Ground state of 6 logarithmic charges on the half-line x > −6 beside 2 fixed charges

6 classical unit charges move on the half-line x > −6, with the pair energy −ln|x − x′|. Each also has the energy U(x) = x − 2 ln|x + 6| − 5 ln|x|, from a uniform field, a charge 2 fixed at −6 and a charge 5 fixed at 0. Find the lowest energy E₀, and how many charges lie on each side of 0.

Bounds, including the cost of any other n, are rounded outwards (lower ones down, upper ones up). Gaps come from the printed bounds.

With the order fixed, and the number n of charges left of 0, every term is convex, so the energy lies above its tangent plane and a stationary point is that sector's minimum. Following Stieltjes, let y = Π(x − x_i). The force on x_i from the other mobile charges is y″/(2y′), and must equal U′ = 1 − 2/(x + 6) − 5/x. So (x² + 6x)y″ + (−2x² + 2x + 60)y′ vanishes at all 6 zeros of y, and is a multiple of y. The leading power fixes the factor as −12x + λ, with λ still free.

Moving −12xy to the left leaves a tridiagonal eigenvalue problem for λ:
1 ↦ 12x
x ↦ 10x² + 2x + 60
x² ↦ 8x³ + 6x² + 132x
x³ ↦ 6x⁴ + 12x³ + 216x²
x⁴ ↦ 4x⁵ + 20x⁴ + 312x³
x⁵ ↦ 2x⁶ + 30x⁵ + 420x⁴
x⁶ ↦ 42x⁶ + 540x⁵
The leading minors of λ minus this matrix, by the three-term recursion, are
λ
λ² − 2λ − 720
λ³ − 8λ² − 2028λ + 4320
λ⁴ − 20λ³ − 3660λ² + 32112λ + 1192320
λ⁵ − 40λ⁴ − 5132λ³ + 120288λ² + 4346496λ − 31933440
λ⁶ − 70λ⁵ − 5612λ⁴ + 307848λ³ + 6886656λ² − 216276480λ − 1045094400
λ⁷ − 112λ⁶ − 3752λ⁵ + 586752λ⁴ − 500400λ³ − 635427072λ² + 3344302080λ + 78382080000

The last has 7 real roots. Each gives a y with a different n, as isolating its zeros in interval arithmetic shows, so every sector is covered. Σx and E use the unrounded zeros.
λ | Σx | zeros | n | E, at least
−61.017 | 51.508 | 2.609, 4.386, 6.498, 9.067, 12.29, 16.66 | 0 | −64.4514
−34.656 | 38.328 | −5.156, 3.242, 5.408, 7.997, 11.23, 15.606 | 1 | −76.0451
−9.092 | 25.546 | −5.4, −4.497, 4.107, 6.793, 10.07, 14.473 | 2 | −83.4618
16.008 | 12.996 | −5.527, −4.861, −3.864, 5.308, 8.732, 13.208 | 3 | −87.000884
41.083 | 0.458 | −5.607, −5.069, −4.312, −3.278, 7.018, 11.706 | 4 | −86.7893
66.617 | −12.308 | −5.664, −5.211, −4.587, −3.782, −2.758, 9.694 | 5 | −82.8081
93.056 | −25.528 | −5.708, −5.316, −4.784, −4.11, −3.293, −2.317 | 6 | −74.8672
Each sector attains its E, so −87.000884 ≤ E₀ ≤ −87.000883, with n = 3. Any other n costs at least 0.21 more. For n = 3, y ≈ x⁶ − 13.00x⁵ − 89.54x⁴ + 969.3x³ + 3978x² − 16955x − 63549.

Cluster bounds, for comparison. Averaging over all subsets of m charges, E is 30/(m(m − 1)) times the mean energy of a subset in the weaker field tU, with t = (m − 1)/5. The same equation gives a subset's minimum. The last column is the gap per pair, relative to the unit coupling.
m | t | best positions | minimum | factor | lower bound | gap
2 | 1/5 | −5.136, 9.465 | −6.73612 | 15 | −101.042 | 94%
3 | 2/5 | −5.451, −3.846, 9.612 | −18.60320 | 5 | −93.016 | 40%
4 | 3/5 | −5.43, −4.194, 6.166, 12.12 | −36.07253 | 5/2 | −90.182 | 21%
5 | 4/5 | −5.544, −4.789, −3.632, 6.672, 11.88 | −59.05326 | 3/2 | −88.580 | 11%